What an optimal P, Q and G certificate looks like

Example 1: ScF₅²⁻ with its Sc–F2, Sc–F3, Sc–F4, Sc–F5 and Sc–F6 bonds stretched to 3.20 Å (singlet), in the valence orbitals of 6-31G

ScF₅²⁻, square pyramidal at the metal, with its Sc–F2, Sc–F3, Sc–F4, Sc–F5 and Sc–F6 bonds stretched from 1.97 to 3.20 Å. Its nuclei are fixed at these points, in Å:
Sc 0 0 −0.013
F2 0 0 3.187
F3 −2.195 2.195 −0.789
F4 2.195 −2.195 −0.789
F5 −2.195 −2.195 −0.789
F6 2.195 2.195 −0.789
We keep 40 electrons in 26 localized RHF/6-31G valence orbitals, freeze 28 core electrons and leave out everything beyond the span of the intrinsic atomic orbitals (built on a minimal ANO-RCC basis, with no 4p shell on Sc). Filled in Hartree–Fock: 1 = s(F2), 2 = px(F2), 3 = py(F2), 4 = pz(F2), 5 = s(F3), 6 = p(F3), 7 = p′(F3), 8 = p′′(F3), 9 = s(F4), 10 = p(F4), 11 = p′(F4), 12 = p′′(F4), 13 = s(F5), 14 = p(F5), 15 = p′(F5), 16 = p′′(F5), 17 = s(F6), 18 = p(F6), 19 = p′(F6), 20 = p′′(F6). Empty: 21 = dz²(Sc), 22 = dyz(Sc), 23 = dxz(Sc), 24 = dxy(Sc), 25 = dx²−y²(Sc), 26 = s(Sc).

H is the Hamiltonian in these orbitals, defined by its integrals rounded to doubles, and E₀ is its lowest singlet energy, in this finite basis and not the continuum. Energies are in millihartree, measured from the Hartree–Fock energy, rounded to −1256.52686 hartree. Hartree–Fock means the solution that our iterations reach, which need not be the lowest. Bounds are proved, rounding errors included, and other numbers are only computed. The bounds are rounded outwards, and the windows between them come from the printed numbers. A solve can stop short of its optimum, usually by under 0.1 millihartree, so two solves of the same program can differ slightly.

A lower bound L comes from a semidefinite program that writes H − L as a sum of squares, plus terms that vanish at this electron number and spin. The P, Q and G conditions supply the squares O†O in which O is a sum of terms a_p a_q (P), of terms a†_p a†_q (Q), or of terms a†_p a_q and a constant (G).

An upper bound comes from a trial state, for which we try two or more choices of orbitals and starting point, suggested by a rough solve of a larger program that also has squares of cubic operators, and keep the most promising. Apart from the bound, we compute the state's second-order perturbation correction, from a random sample of its terms if there are too many to sum.

A selected-CI trial state of about 1 million determinants in localized orbitals gives E₀ ≤ −31.33, and second-order perturbation theory would lower its energy by less than 0.01. P, Q and G give E₀ ≥ −33.25, so the window between the bounds is 1.92 wide.

Each condition splits into blocks by the spin of O. Singlet P has the terms b(p,q) = (a_p↑ a_q↓ + a_q↑ a_p↓)/√2 and b(p,p) = a_p↑ a_p↓, and singlet Q has their adjoints. Singlet G has e(p,q) = (a†_p↑ a_q↑ + a†_p↓ a_q↓)/√2. For a triplet block we show one spin component, which carries the weight of all three. Every term of G has its Hartree–Fock mean subtracted. A block's weight is the sum of its squared coefficients, its rank counts its orthogonal squares that weigh over 1 millihartree, and its slack is the mean of its squares in the trial state. The slacks add up to the window, apart from rounding. A spin multiplet of squares counts once in the rank, and in full in the weight.
block | rank | weight | slack
singlet P | 20 | 2400 | 0.13
triplet P | 10 | 4200 | 0.06
singlet Q | 206 | 47000 | 0.16
triplet Q | 182 | 73000 | 0.19
singlet G | 116 | 8800 | 1.12
triplet G | 114 | 12000 | 0.25

Let Z be a block's Gram matrix, so that its squares sum to Σ Z_AB A†B over its terms A and B. A term's weight is Z_AA. Completing the square on A splits off Z_AA O†O, with O = Σ_B (Z_AB/Z_AA) B. The bound is tight only if O nearly annihilates the ground state. If Hartree–Fock dominates that state, O is built mostly of terms that annihilate Hartree–Fock, and uses the other terms X to cancel what correlation leaves. If X is nearly orthogonal to the rest of those, its best coefficient is about −Σ_B c_B ⟨X†B⟩/⟨X†X⟩, where the c_B are the coefficients of the terms that annihilate Hartree–Fock. Below, means are in the trial state, in thousandths.

Singlet P. Here are some of its heaviest terms.
term | orbitals | weight
b(22,22) | dyz(Sc) | 160
b(25,25) | dx²−y²(Sc) | 160
b(24,24) | dxy(Sc) | 160
b(21,21) | dz²(Sc) | 150
b(25,24) | dx²−y²(Sc) and dxy(Sc) | 140
b(23,21) | dxz(Sc) and dz²(Sc) | 140
b(25,23) | dx²−y²(Sc) and dxz(Sc) | 140
b(23,22) | dxz(Sc) and dyz(Sc) | 140

Complete the square on b(22,22). The largest term of O that doesn't annihilate Hartree–Fock is X = b(12,12), for p′′(F4), with ⟨X†X⟩ = 977. The largest that do are these.
term B | orbitals | coefficient | ⟨B†B⟩ | ⟨X†B⟩
b(22,22) | dyz(Sc) | 1.00 | 0.22 | −4
b(25,25) | dx²−y²(Sc) | 0.13 | 0.038 | −1
b(23,23) | dxz(Sc) | 0.12 | 0.22 | −4
b(24,24) | dxy(Sc) | 0.12 | 7.9 | −28
b(21,21) | dz²(Sc) | 0.10 | 3.9 | −2
b(25,21) | dx²−y²(Sc) and dz²(Sc) | −0.05 | 0.11 | 0
b(22,16) | dyz(Sc) and p′′(F5) | 0.05 | 7.9 | −1
These suggest −(−1.00·4 − 0.13·1 − 0.12·4 − 0.12·28 − 0.10·2 − 0.05·1)/977 = 0.008 for the coefficient of X, and the certificate has 0.007.
With only the terms that annihilate Hartree–Fock, ⟨O†O⟩ would be 0.22. With all its terms it is 0.03.

Complete the square on b(23,21). The largest term of O that doesn't annihilate Hartree–Fock is X = b(4,2), for pz(F2) and px(F2), with ⟨X†X⟩ = 984. The largest that do are these.
term B | orbitals | coefficient | ⟨B†B⟩ | ⟨X†B⟩
b(23,21) | dxz(Sc) and dz²(Sc) | 1.00 | 0.57 | 9
b(23,4) | dxz(Sc) and pz(F2) | −0.11 | 7.0 | 14
b(26,23) | s(Sc) and dxz(Sc) | −0.08 | 1.4 | 6
These suggest −(1.00·9 − 0.11·14 − 0.08·6)/984 = −0.007 for the coefficient of X, and the certificate has −0.006.
With only the terms that annihilate Hartree–Fock, ⟨O†O⟩ would be 0.14. With all its terms it is 0.02.

Triplet P. Here are some of its heaviest terms.
term | orbitals | weight
a23↑ a21↑ | dxz(Sc) and dz²(Sc) | 460
a25↑ a24↑ | dx²−y²(Sc) and dxy(Sc) | 440
a23↑ a22↑ | dxz(Sc) and dyz(Sc) | 410
a25↑ a22↑ | dx²−y²(Sc) and dyz(Sc) | 400
a24↑ a22↑ | dxy(Sc) and dyz(Sc) | 390
a25↑ a21↑ | dx²−y²(Sc) and dz²(Sc) | 380
a24↑ a21↑ | dxy(Sc) and dz²(Sc) | 360

Complete the square on a23↑ a21↑. The largest term of O that doesn't annihilate Hartree–Fock is X = a4↑ a2↑, for pz(F2) and px(F2), with ⟨X†X⟩ = 984. The largest that do are these.
term B | orbitals | coefficient | ⟨B†B⟩ | ⟨X†B⟩
a23↑ a21↑ | dxz(Sc) and dz²(Sc) | 1.00 | 0.50 | −8
a25↑ a23↑ | dx²−y²(Sc) and dxz(Sc) | 0.10 | 0.053 | 0
a26↑ a23↑ | s(Sc) and dxz(Sc) | 0.10 | 0.25 | 5
a23↑ a4↑ | dxz(Sc) and pz(F2) | −0.09 | 7.1 | −14
a24↑ a22↑ | dxy(Sc) and dyz(Sc) | 0.09 | 0.68 | 0
a23↑ a8↑ | dxz(Sc) and p′′(F3) | −0.03 | 5.9 | 0
a23↑ a20↑ | dxz(Sc) and p′′(F6) | 0.03 | 5.9 | 0
a23↑ a16↑ | dxz(Sc) and p′′(F5) | −0.03 | 5.9 | 0
These suggest −(−1.00·8 + 0.10·5 + 0.09·14)/984 = 0.006 for the coefficient of X, and the certificate has 0.006.
With only the terms that annihilate Hartree–Fock, ⟨O†O⟩ would be 0.11. With all its terms it is 0.01.

Complete the square on a24↑ a22↑. Its largest terms are these.
term B | orbitals | coefficient | ⟨B†B⟩
a24↑ a22↑ | dxy(Sc) and dyz(Sc) | 1.00 | 0.68
a23↑ a21↑ | dxz(Sc) and dz²(Sc) | 0.11 | 0.50
a25↑ a23↑ | dx²−y²(Sc) and dxz(Sc) | 0.07 | 0.053
a22↑ a12↑ | dyz(Sc) and p′′(F4) | −0.06 | 5.9
a22↑ a8↑ | dyz(Sc) and p′′(F3) | 0.06 | 5.9
With only the terms that annihilate Hartree–Fock, ⟨O†O⟩ would be 0.17. With all its terms it is 0.02.

Singlet Q. Here are some of its heaviest terms.
term | orbitals | weight
b(11,9)† | p′(F4) and s(F4) | 930
b(10,9)† | p(F4) and s(F4) | 930
b(3,1)† | py(F2) and s(F2) | 910
b(9,9)† | s(F4) | 830
b(17,17)† | s(F6) | 820
b(12,9)† | p′′(F4) and s(F4) | 810
b(19,19)† | p′(F6) | 800
b(14,14)† | p(F5) | 790

Complete the square on b(19,19)†. Its largest terms are these.
term B | orbitals | coefficient | ⟨B†B⟩
b(19,19)† | p′(F6) | 1.00 | 0.0062
b(17,17)† | s(F6) | 0.21 | 0.0067
b(18,18)† | p(F6) | 0.05 | 0.0081
b(20,20)† | p′′(F6) | 0.05 | 5.6
b(25,19)† | dx²−y²(Sc) and p′(F6) | −0.04 | 1.5
With only the terms that annihilate Hartree–Fock, ⟨O†O⟩ would be 0.02. With all its terms it is 0.00.

Triplet Q. Here are some of its heaviest terms.
term | orbitals | weight
a†7↑ a†6↑ | p′(F3) and p(F3) | 2000
a†3↑ a†2↑ | py(F2) and px(F2) | 1900
a†8↑ a†5↑ | p′′(F3) and s(F3) | 1900
a†12↑ a†9↑ | p′′(F4) and s(F4) | 1900
a†4↑ a†1↑ | pz(F2) and s(F2) | 1800
a†16↑ a†15↑ | p′′(F5) and p′(F5) | 1800
a†16↑ a†14↑ | p′′(F5) and p(F5) | 1800
a†10↑ a†9↑ | p(F4) and s(F4) | 1700

Complete the square on a†16↑ a†14↑. Its largest terms are these.
term B | orbitals | coefficient | ⟨B†B⟩
a†16↑ a†14↑ | p′′(F5) and p(F5) | 1.00 | 0.17
a†26↑ a†14↑ | s(Sc) and p(F5) | −0.16 | 0.82
a†24↑ a†14↑ | dxy(Sc) and p(F5) | −0.14 | 0.77
a†22↑ a†14↑ | dyz(Sc) and p(F5) | −0.05 | 0.56
a†23↑ a†14↑ | dxz(Sc) and p(F5) | −0.05 | 0.56
a†21↑ a†14↑ | dz²(Sc) and p(F5) | 0.03 | 0.68
With only the terms that annihilate Hartree–Fock, ⟨O†O⟩ would be 0.04. With all its terms it is 0.00.

Singlet G. Here are some of its heaviest terms.
term | orbitals | weight
e(13,26) | s(Sc) → s(F5) | 420
e(5,26) | s(Sc) → s(F3) | 420
e(1,21) | dz²(Sc) → s(F2) | 260
e(5,8) | p′′(F3) → s(F3) | 220
e(9,12) | p′′(F4) → s(F4) | 220
e(17,20) | p′′(F6) → s(F6) | 220
e(13,16) | p′′(F5) → s(F5) | 220
e(1,4) | pz(F2) → s(F2) | 210

Complete the square on e(13,26). The largest term of O that doesn't annihilate Hartree–Fock is X = e(26,16), for p′′(F5) → s(Sc), with ⟨X†X⟩ = 975. The largest that do are these.
term B | orbitals | coefficient | ⟨B†B⟩ | ⟨X†B⟩
e(13,26) | s(Sc) → s(F5) | 1.00 | 0.044 | −3
e(13,24) | dxy(Sc) → s(F5) | 0.39 | 0.012 | −1
e(13,16) | p′′(F5) → s(F5) | 0.16 | 0.079 | 0
e(13,23) | dxz(Sc) → s(F5) | 0.15 | 0.0023 | 0
e(13,22) | dyz(Sc) → s(F5) | 0.15 | 0.0023 | 0
e(17,20) | p′′(F6) → s(F6) | 0.08 | 0.079 | 0
e(16,26) | s(Sc) → p′′(F5) | 0.07 | 4.3 | −29
e(13,21) | dz²(Sc) → s(F5) | −0.06 | 0.0014 | 0
These suggest −(−1.00·3 − 0.39·1 − 0.07·29)/975 = 0.006 for the coefficient of X, and the certificate has 0.006.
With only the terms that annihilate Hartree–Fock, ⟨O†O⟩ would be 0.08. With all its terms it is 0.01.

Complete the square on e(5,26). The largest term of O that doesn't annihilate Hartree–Fock is X = e(26,8), for p′′(F3) → s(Sc), with ⟨X†X⟩ = 975. The largest that do are these.
term B | orbitals | coefficient | ⟨B†B⟩ | ⟨X†B⟩
e(5,26) | s(Sc) → s(F3) | 1.00 | 0.044 | −3
e(5,24) | dxy(Sc) → s(F3) | −0.38 | 0.012 | 1
e(5,8) | p′′(F3) → s(F3) | 0.16 | 0.079 | 0
e(5,23) | dxz(Sc) → s(F3) | 0.15 | 0.0023 | 0
e(5,22) | dyz(Sc) → s(F3) | −0.15 | 0.0023 | 0
e(9,12) | p′′(F4) → s(F4) | 0.08 | 0.079 | 0
These suggest −(−1.00·3 − 0.38·1)/975 = 0.003 for the coefficient of X, and the certificate has 0.006.
With only the terms that annihilate Hartree–Fock, ⟨O†O⟩ would be 0.08. With all its terms it is 0.01.

Triplet G. Here are some of its heaviest terms.
term | orbitals | weight
a†17↓ a26↑ | s(Sc) → s(F6) | 430
a†13↓ a26↑ | s(Sc) → s(F5) | 430
a†5↓ a26↑ | s(Sc) → s(F3) | 430
a†1↓ a26↑ | s(Sc) → s(F2) | 420
a†1↓ a21↑ | dz²(Sc) → s(F2) | 390
a†13↓ a24↑ | dxy(Sc) → s(F5) | 280
a†5↓ a24↑ | dxy(Sc) → s(F3) | 280
a†9↓ a24↑ | dxy(Sc) → s(F4) | 280

Complete the square on a†17↓ a26↑. Its largest terms are these.
term B | orbitals | coefficient | ⟨B†B⟩
a†17↓ a26↑ | s(Sc) → s(F6) | 1.00 | 0.020
a†17↓ a24↑ | dxy(Sc) → s(F6) | 0.45 | 0.017
a†17↓ a20↑ | p′′(F6) → s(F6) | −0.22 | 0.015
a†17↓ a22↑ | dyz(Sc) → s(F6) | −0.15 | 0.0027
a†17↓ a23↑ | dxz(Sc) → s(F6) | −0.15 | 0.0027
a†17↓ a21↑ | dz²(Sc) → s(F6) | −0.14 | 0.0020
a†13↓ a24↑ | dxy(Sc) → s(F5) | −0.09 | 0.017
With only the terms that annihilate Hartree–Fock, ⟨O†O⟩ would be 0.02. With all its terms it is 0.00.

Complete the square on a†9↓ a24↑. Its largest terms are these.
term B | orbitals | coefficient | ⟨B†B⟩
a†9↓ a24↑ | dxy(Sc) → s(F4) | 1.00 | 0.017
a†9↓ a26↑ | s(Sc) → s(F4) | −0.70 | 0.020
a†9↓ a12↑ | p′′(F4) → s(F4) | 0.27 | 0.015
a†9↓ a23↑ | dxz(Sc) → s(F4) | 0.16 | 0.0027
a†9↓ a22↑ | dyz(Sc) → s(F4) | −0.16 | 0.0027
a†5↓ a24↑ | dxy(Sc) → s(F3) | −0.15 | 0.017
a†9↓ a21↑ | dz²(Sc) → s(F4) | 0.14 | 0.0020
With only the terms that annihilate Hartree–Fock, ⟨O†O⟩ would be 0.03. With all its terms it is 0.00.

Example 2: sulfuric acid with its S–O4 bond stretched to 1.60 Å, in the valence orbitals of 6-31G

The definitions and methods carry over from above, with every symbol now referring to this example.

Sulfuric acid (H₂O₄S, SMILES OS(=O)(=O)O, with its heavy atoms numbered from the left), with its S–O4 bond stretched from 1.42 to 1.60 Å. Its nuclei are fixed at these points, in Å:
O1 −1.162 −0.152 −0.94
S 0.098 −0.095 0.02
O3 1.244 −0.39 −0.757
O4 −0.246 −0.905 1.356
O5 0.121 1.448 0.383
H6 −0.833 −0.035 −1.83
H7 −0.388 1.547 1.186
We keep 32 electrons in 22 localized RHF/6-31G valence orbitals, freeze 18 core electrons and leave out everything beyond the span of the intrinsic atomic orbitals (built on a minimal ANO-RCC basis). Filled in Hartree–Fock: 1 = sp(O1), 2 = p(O1), 3 = σ(O1–S), 4 = σ(O1–H6), 5 = σ(S–O3), 6 = σ(S–O4), 7 = σ(S–O5), 8 = s(O3), 9 = p(O3), 10 = p′(O3), 11 = s(O4), 12 = p(O4), 13 = p′(O4), 14 = sp(O5), 15 = p(O5), 16 = σ(O5–H7). Empty: 17 = σ*(O1–S), 18 = σ*(O1–H6), 19 = σ*(S–O3), 20 = σ*(S–O4), 21 = σ*(S–O5), 22 = σ*(O5–H7).

Energies are in millihartree, measured from the Hartree–Fock energy, rounded to −697.61294 hartree.

A selected-CI trial state of about 500,000 determinants in localized orbitals gives E₀ ≤ −199.2, and second-order perturbation theory would lower its energy by 1.3. P, Q and G give E₀ ≥ −246.0, so the window between the bounds is 46.8 wide.

block | rank | weight | slack
singlet P | 9 | 490 | 1.30
triplet P | 0 | under 1 | 0.00
singlet Q | 133 | 15000 | 6.67
triplet Q | 102 | 23000 | 8.34
singlet G | 90 | 17000 | 24.14
triplet G | 54 | 7200 | 6.24

Singlet P. Here are some of its heaviest terms.
term | orbitals | weight
b(22,22) | σ*(O5–H7) | 70
b(17,17) | σ*(O1–S) | 69
b(18,18) | σ*(O1–H6) | 69
b(21,21) | σ*(S–O5) | 67
b(20,20) | σ*(S–O4) | 58
b(19,19) | σ*(S–O3) | 38
b(21,17) | σ*(S–O5) and σ*(O1–S) | 28
b(21,20) | σ*(S–O5) and σ*(S–O4) | 14

Complete the square on b(22,22). The largest term of O that doesn't annihilate Hartree–Fock is X = b(16,16), for σ(O5–H7), with ⟨X†X⟩ = 987. The largest that do are these.
term B | orbitals | coefficient | ⟨B†B⟩ | ⟨X†B⟩
b(22,22) | σ*(O5–H7) | 1.00 | 8.1 | −78
b(21,21) | σ*(S–O5) | 0.38 | 9.7 | −7
b(21,19) | σ*(S–O5) and σ*(S–O3) | 0.09 | 3.9 | −2
b(22,16) | σ*(O5–H7) and σ(O5–H7) | −0.09 | 5.6 | −12
b(21,7) | σ*(S–O5) and σ(S–O5) | −0.09 | 23.0 | 0
b(22,14) | σ*(O5–H7) and sp(O5) | 0.06 | 10.3 | 1
These suggest −(−1.00·78 − 0.38·7 − 0.09·2 + 0.09·12 + 0.06·1)/987 = 0.081 for the coefficient of X, and the certificate has 0.094.
With only the terms that annihilate Hartree–Fock, ⟨O†O⟩ would be 11.6. With all its terms it is 2.0.

Complete the square on b(17,17). The largest term of O that doesn't annihilate Hartree–Fock is X = b(3,3), for σ(O1–S), with ⟨X†X⟩ = 983. The largest that do are these.
term B | orbitals | coefficient | ⟨B†B⟩ | ⟨X†B⟩
b(17,17) | σ*(O1–S) | 1.00 | 9.8 | −69
b(18,18) | σ*(O1–H6) | 0.38 | 8.1 | −10
b(19,19) | σ*(S–O3) | 0.36 | 6.0 | −5
b(21,21) | σ*(S–O5) | 0.32 | 9.7 | −5
b(20,20) | σ*(S–O4) | 0.30 | 13.2 | −7
b(20,17) | σ*(S–O4) and σ*(O1–S) | −0.13 | 5.7 | 20
b(20,6) | σ*(S–O4) and σ(S–O4) | 0.12 | 27.1 | 0
These suggest −(−1.00·69 − 0.38·10 − 0.36·5 − 0.32·5 − 0.30·7 − 0.13·20)/983 = 0.082 for the coefficient of X, and the certificate has 0.105.
With only the terms that annihilate Hartree–Fock, ⟨O†O⟩ would be 23.2. With all its terms it is 5.2.

Singlet Q. Here are some of its heaviest terms.
term | orbitals | weight
b(8,8)† | s(O3) | 590
b(11,11)† | s(O4) | 580
b(14,14)† | sp(O5) | 490
b(1,1)† | sp(O1) | 480
b(13,11)† | p′(O4) and s(O4) | 430
b(12,11)† | p(O4) and s(O4) | 420
b(10,8)† | p′(O3) and s(O3) | 410
b(15,14)† | p(O5) and sp(O5) | 350

Complete the square on b(8,8)†. The largest term of O that doesn't annihilate Hartree–Fock is X = b(19,19)†, for σ*(S–O3), with ⟨X†X⟩ = 969. The largest that do are these.
term B | orbitals | coefficient | ⟨B†B⟩ | ⟨X†B⟩
b(8,8)† | s(O3) | 1.00 | 0.74 | −21
b(10,10)† | p′(O3) | 0.20 | 1.8 | −17
b(9,9)† | p(O3) | 0.20 | 2.1 | −17
b(8,5)† | s(O3) and σ(S–O3) | 0.13 | 0.56 | 18
b(5,5)† | σ(S–O3) | 0.09 | 3.8 | −57
b(17,9)† | σ*(O1–S) and p(O3) | −0.08 | 11.8 | −1
b(19,5)† | σ*(S–O3) and σ(S–O3) | −0.07 | 10.6 | 18
b(21,10)† | σ*(S–O5) and p′(O3) | −0.07 | 11.4 | −1
These suggest −(−1.00·21 − 0.20·17 − 0.20·17 + 0.13·18 − 0.09·57 + 0.08·1 − 0.07·18 + 0.07·1)/969 = 0.033 for the coefficient of X, and the certificate has 0.050.
With only the terms that annihilate Hartree–Fock, ⟨O†O⟩ would be 1.7. With all its terms it is 0.52.

Triplet Q. Here are some of its heaviest terms.
term | orbitals | weight
a†19↑ a†5↑ | σ*(S–O3) and σ(S–O3) | 1100
a†20↑ a†11↑ | σ*(S–O4) and s(O4) | 980
a†18↑ a†4↑ | σ*(O1–H6) and σ(O1–H6) | 900
a†22↑ a†16↑ | σ*(O5–H7) and σ(O5–H7) | 890
a†17↑ a†3↑ | σ*(O1–S) and σ(O1–S) | 830
a†21↑ a†7↑ | σ*(S–O5) and σ(S–O5) | 820
a†20↑ a†6↑ | σ*(S–O4) and σ(S–O4) | 810
a†19↑ a†8↑ | σ*(S–O3) and s(O3) | 620

Complete the square on a†19↑ a†5↑. Its largest terms are these.
term B | orbitals | coefficient | ⟨B†B⟩
a†19↑ a†5↑ | σ*(S–O3) and σ(S–O3) | 1.00 | 1.7
a†19↑ a†8↑ | σ*(S–O3) and s(O3) | 0.45 | 0.89
a†17↑ a†9↑ | σ*(O1–S) and p(O3) | 0.16 | 3.6
a†21↑ a†10↑ | σ*(S–O5) and p′(O3) | 0.14 | 5.8
a†20↑ a†5↑ | σ*(S–O4) and σ(S–O3) | 0.12 | 9.0
a†20↑ a†10↑ | σ*(S–O4) and p′(O3) | −0.12 | 5.7
a†21↑ a†9↑ | σ*(S–O5) and p(O3) | 0.11 | 6.3
With only the terms that annihilate Hartree–Fock, ⟨O†O⟩ would be 0.37. With all its terms it is 0.35.

Singlet G. Here are some of its heaviest terms.
term | orbitals | weight
e(4,18) | σ*(O1–H6) → σ(O1–H6) | 950
e(16,22) | σ*(O5–H7) → σ(O5–H7) | 940
e(5,19) | σ*(S–O3) → σ(S–O3) | 740
e(3,17) | σ*(O1–S) → σ(O1–S) | 600
e(7,21) | σ*(S–O5) → σ(S–O5) | 600
e(6,20) | σ*(S–O4) → σ(S–O4) | 580
e(16,16) | σ(O5–H7) | 470
e(4,4) | σ(O1–H6) | 460

Complete the square on e(4,18). The largest term of O that doesn't annihilate Hartree–Fock is X = e(18,4), for σ(O1–H6) → σ*(O1–H6), with ⟨X†X⟩ = 990. The largest that do are these.
term B | orbitals | coefficient | ⟨B†B⟩ | ⟨X†B⟩
e(4,18) | σ*(O1–H6) → σ(O1–H6) | 1.00 | 10.5 | −78
e(3,17) | σ*(O1–S) → σ(O1–S) | 0.19 | 11.4 | −41
e(2,2) | p(O1) | 0.19 | 3.8 | −1
e(1,1) | sp(O1) | 0.18 | 3.7 | 0
e(3,3) | σ(O1–S) | 0.14 | 17.8 | −1
These suggest −(−1.00·78 − 0.19·41 − 0.19·1 − 0.14·1)/990 = 0.087 for the coefficient of X, and the certificate has 0.100.
With only the terms that annihilate Hartree–Fock, ⟨O†O⟩ would be 16.6. With all its terms it is 0.69.

Complete the square on e(5,19). The largest term of O that doesn't annihilate Hartree–Fock is X = e(19,5), for σ(S–O3) → σ*(S–O3), with ⟨X†X⟩ = 984. The largest that do are these.
term B | orbitals | coefficient | ⟨B†B⟩ | ⟨X†B⟩
e(5,19) | σ*(S–O3) → σ(S–O3) | 1.00 | 13.3 | −57
e(8,8) | s(O3) | −0.32 | 3.3 | 0
e(10,10) | p′(O3) | −0.32 | 12.2 | 3
e(9,9) | p(O3) | −0.31 | 11.8 | 3
e(9,17) | σ*(O1–S) → p(O3) | 0.29 | 10.2 | −52
e(10,21) | σ*(S–O5) → p′(O3) | 0.25 | 7.5 | −44
These suggest −(−1.00·57 − 0.32·3 − 0.31·3 − 0.29·52 − 0.25·44)/984 = 0.086 for the coefficient of X, and the certificate has 0.124.
With only the terms that annihilate Hartree–Fock, ⟨O†O⟩ would be 31.4. With all its terms it is 1.6.

Triplet G. Here are some of its heaviest terms.
term | orbitals | weight
a†16↓ a22↑ | σ*(O5–H7) → σ(O5–H7) | 530
a†11↓ a20↑ | σ*(S–O4) → s(O4) | 520
a†4↓ a18↑ | σ*(O1–H6) → σ(O1–H6) | 510
a†5↓ a19↑ | σ*(S–O3) → σ(S–O3) | 360
a†8↓ a19↑ | σ*(S–O3) → s(O3) | 320
a†6↓ a20↑ | σ*(S–O4) → σ(S–O4) | 240
a†3↓ a17↑ | σ*(O1–S) → σ(O1–S) | 190
a†7↓ a21↑ | σ*(S–O5) → σ(S–O5) | 180

Complete the square on a†16↓ a22↑. The largest term of O that doesn't annihilate Hartree–Fock is X = a†22↓ a16↑, for σ(O5–H7) → σ*(O5–H7), with ⟨X†X⟩ = 987. The largest that do are these.
term B | orbitals | coefficient | ⟨B†B⟩ | ⟨X†B⟩
a†16↓ a22↑ | σ*(O5–H7) → σ(O5–H7) | 1.00 | 7.1 | 78
a†22↓ a22↑ | σ*(O5–H7) | 0.22 | 2.9 | −9
a†7↓ a21↑ | σ*(S–O5) → σ(S–O5) | −0.15 | 6.9 | −9
a†14↓ a16↑ | σ(O5–H7) → sp(O5) | −0.14 | 2.6 | −5
a†14↓ a22↑ | σ*(O5–H7) → sp(O5) | 0.11 | 0.81 | −17
a†14↓ a7↑ | σ(S–O5) → sp(O5) | 0.11 | 2.6 | 0
a†15↓ a15↑ | p(O5) | −0.08 | 2.7 | 0
These suggest −(1.00·78 − 0.22·9 + 0.15·9 + 0.14·5 − 0.11·17)/987 = −0.077 for the coefficient of X, and the certificate has −0.089.
With only the terms that annihilate Hartree–Fock, ⟨O†O⟩ would be 7.6. With all its terms it is 0.64.

Complete the square on a†11↓ a20↑. The largest term of O that doesn't annihilate Hartree–Fock is X = a†20↓ a11↑, for s(O4) → σ*(S–O4), with ⟨X†X⟩ = 969. The largest that do are these.
term B | orbitals | coefficient | ⟨B†B⟩ | ⟨X†B⟩
a†11↓ a20↑ | σ*(S–O4) → s(O4) | 1.00 | 2.1 | 36
a†6↓ a20↑ | σ*(S–O4) → σ(S–O4) | 0.49 | 8.2 | −20
a†11↓ a11↑ | s(O4) | −0.44 | 1.8 | −5
a†11↓ a6↑ | σ(S–O4) → s(O4) | 0.16 | 2.8 | 0
a†6↓ a11↑ | s(O4) → σ(S–O4) | −0.07 | 15.0 | 19
a†11↓ a18↑ | σ*(O1–H6) → s(O4) | −0.07 | 0.058 | −3
These suggest −(1.00·36 − 0.49·20 + 0.44·5 − 0.07·19 + 0.07·3)/969 = −0.028 for the coefficient of X, and the certificate has −0.031.
With only the terms that annihilate Hartree–Fock, ⟨O†O⟩ would be 1.7. With all its terms it is 0.19.